How many s, p, d, f and g electrons does the fermium atom have?

The fermium atom has 100 electrons and a fixed nucleus, with H = Σᵢ(−½∇ᵢ² − 100/rᵢ) + W (continuum, nonrelativistic, atomic units), where W sums 1/rᵢⱼ over 4950 pairs. Let n count the electrons with orbital angular momentum l. Bound ⟨n⟩ in an exact ground state, of energy E.

Bounds are rounded outwards (lower ones down, upper ones up). The gap and percentages come from the printed numbers.

The Hartree–Fock determinant [Rn] 5f¹³ 7s ³F° gives E ≤ −31282. So for any number t, a lower bound L on H + tn gives, in the ground state, t⟨n⟩ ≥ L − E ≥ L + 31282. Smearing the 100 electrons to Gaussians of width s lowers their repulsion, and their difference from a screening charge (charges q shaped like exp(−r²/a²)) has a positive Coulomb energy. Dropping that square gives Onsager's inequality W ≥ Σᵢu(rᵢ) − D, with u(r) = maxₛ[Σq erf(r/√(a² + s²))/r − 1/(√(2π)s)] and D = ΣΣqq′/√(π(a² + a′²)). That leaves independent electrons, whose lowest levels we add up. At t = 0, (q, a) = (3.8, 0.021), (15.7, 0.079), (38.4, 0.24), (39.8, 0.79) gives D ≤ 12162.17 (the unrounded sum of self-energies near 274, 1245, 2451, 800 and cross terms near 824, 683, 216, 2692, 888, 2089). At a few radii, with one term for each Gaussian and the smeared electron's self-energy last, adding the terms as rounded:

r | best s | u(r) | screened charge 100 − ru
0.01 | 0.011 | 171 + 221 + 180 + 57 − 36 = 593 | 94.1
0.03 | 0.016 | 113 + 210 + 179 + 57 − 25 = 534 | 84.0
0.1 | 0.034 | 38.0 + 141.3 + 169.1 + 56.5 − 11.7 = 393.2 | 60.7
0.3 | 0.081 | 12.7 + 52.3 + 116.0 + 54.0 − 4.9 = 230.1 | 31.0
1 | 0.28 | 3.80 + 15.70 + 38.40 + 36.16 − 1.42 = 92.64 | 7.4
3 | 1.2 | 1.27 + 5.23 + 12.79 + 13.22 − 0.33 = 32.18 | 3.5
10 | 4.2 | 0.380 + 1.569 + 3.837 + 3.976 − 0.095 = 9.667 | 3.3

Lower bounds on the filled levels of −½∇² − 100/r + u are 1s² −4422.67, 2s² −785.63, 2p⁶ −764.32, 3s² −205.19, 3p⁶ −194.06, 3d¹⁰ −172.76, 4s² −54.44, 4p⁶ −49.06, 4d¹⁰ −38.85, 4f¹⁴ −24.54, 5s² −12.11, 5p⁶ −9.86, 5d¹⁰ −5.81, 6s² −1.91, 6p⁶ −1.38, 5f¹⁴ −0.98, so E ≥ −19607.46 − 12162.17 ≥ −31770. That gap, 488 or 1.6% of the upper bound's size, gets divided by t, so t can't be small, while a large t distorts the atom.

The term tn shifts every level of one l by t, so t > 0 bounds the count from below and t < 0 from above. Each time the screening is refitted and the levels are refilled. An l that the determinant leaves empty is only lowered. The table has the best t of a round series, and, if that gives information, a smaller and a larger one.

l | t | L | count
s | 100 | −31034 | ≥ 2.4
s | 200 | −30434 | ≥ 4.2
s | 500 | −29213 | ≥ 4.1
s | −20 | −32315 | ≤ 51.7
s | −50 | −33616 | ≤ 46.7
s | −100 | −36310 | ≤ 50.3
p | 100 | −30175 | ≥ 11.0
p | 200 | −28975 | ≥ 11.5
p | 500 | −27094 | ≥ 8.3
p | −20 | −32667 | ≤ 69.3
p | −50 | −34391 | ≤ 62.2
p | −100 | −37842 | ≤ 65.6
d | 20 | −31301 | ≥ −1.0 (no information)
d | 50 | −30725 | ≥ 11.1
d | 100 | −30221 | ≥ 10.6
d | −20 | −32770 | ≤ 74.4
d | −50 | −34597 | ≤ 66.3
d | −100 | −38262 | ≤ 69.8
f | 20 | −31467 | ≥ −9.3 (no information)
f | 50 | −31234 | ≥ 0.9
f | 100 | −31234 | ≥ 0.4
f | −20 | −32610 | ≤ 66.4
f | −50 | −34228 | ≤ 59.0
f | −100 | −37489 | ≤ 62.1
g | −20 | −32240 | ≤ 47.9
g | −50 | −33496 | ≤ 44.3
g | −100 | −36441 | ≤ 51.6

With the p levels raised by 200, (q, a) = (4.6, 0.024), (18.1, 0.091), (35.6, 0.26), (37.9, 0.93) gives D ≤ 11310.64 and, per electron, the lower bounds 1s² −4440.24, 2s² −799.50, 2p⁶ −578.37, 3s² −217.21, 3d¹⁰ −185.06, 4s² −64.47, 4d¹⁰ −49.07, 4f¹⁴ −35.01, 5s² −18.61, 5d¹⁰ −11.90, 5f¹⁴ −6.28, 3p⁶ −6.15, 6s² −4.42, 6d¹⁰ −2.13, 7s² −1.47, 6f⁶ −0.90, so H + tn ≥ −17664.02 − 11310.64 ≥ −28975. Compared with t = 0, the filling has 10 more in 6d, 6 more in 6f and 2 more in 7s, with 6 fewer in 4p, 6 fewer in 5p and 6 fewer in 6p. Hence the p count is ≥ (−28975 + 31282)/200 ≥ 11.5.

With the d levels lowered by 50, (q, a) = (4.7, 0.024), (19.3, 0.092), (37.8, 0.29), (33, 1.6) gives D ≤ 10114.14 and, per electron, the lower bounds 1s² −4454.40, 2s² −815.97, 2p⁶ −794.46, 3d¹⁰ −252.47, 3s² −234.56, 3p⁶ −223.49, 4d¹⁰ −114.45, 4s² −79.65, 4p⁶ −74.35, 5d¹⁰ −74.02, 6d¹⁰ −59.17, 7d¹⁰ −53.18, 8d¹⁰ −51.35, 4f¹⁴ −50.94, so H + tn ≥ −24482.52 − 10114.14 ≥ −34597. Compared with t = 0, the filling has 10 more in 6d, 10 more in 7d and 10 more in 8d, with 2 fewer in 5s, 6 fewer in 5p, 14 fewer in 5f, 2 fewer in 6s and 6 fewer in 6p. Hence the d count is ≤ (−34597 + 31282)/(−50) ≤ 66.3.

With the g levels lowered by 50, (q, a) = (4.7, 0.024), (18.8, 0.091), (39.8, 0.31), (32.4, 1.5) gives D ≤ 10107.81 and, per electron, the lower bounds 1s² −4459.09, 2s² −820.30, 2p⁶ −798.91, 3s² −236.73, 3p⁶ −225.88, 3d¹⁰ −205.45, 4s² −78.50, 4p⁶ −73.28, 4d¹⁰ −63.58, 5g¹⁸ −59.37, 6g¹⁸ −52.17, 7g¹⁸ −50.66, so H + tn ≥ −23387.56 − 10107.81 ≥ −33496. Compared with t = 0, the filling has 18 more in 5g, 18 more in 6g and 18 more in 7g, with 14 fewer in 4f, 2 fewer in 5s, 6 fewer in 5p, 10 fewer in 5d, 14 fewer in 5f, 2 fewer in 6s and 6 fewer in 6p. Hence the g count is ≤ (−33496 + 31282)/(−50) ≤ 44.3.

Taking the best rows, and that each count lies between 0 and 100:

l | determinant | certified
s | 2 + 2 + 2 + 2 + 2 + 2 + 1 | 4.2 to 46.7
p | 6 + 6 + 6 + 6 + 6 | 11.5 to 62.2
d | 10 + 10 + 10 | 11.1 to 66.3
f | 14 + 13 | 0.9 to 59.0
g | 0 | 0.0 to 44.3

The lower bounds account for 27.7 of the 100 electrons, or 28%. The table shows a positive mean count for s, p, d and f, and leaves that open for g.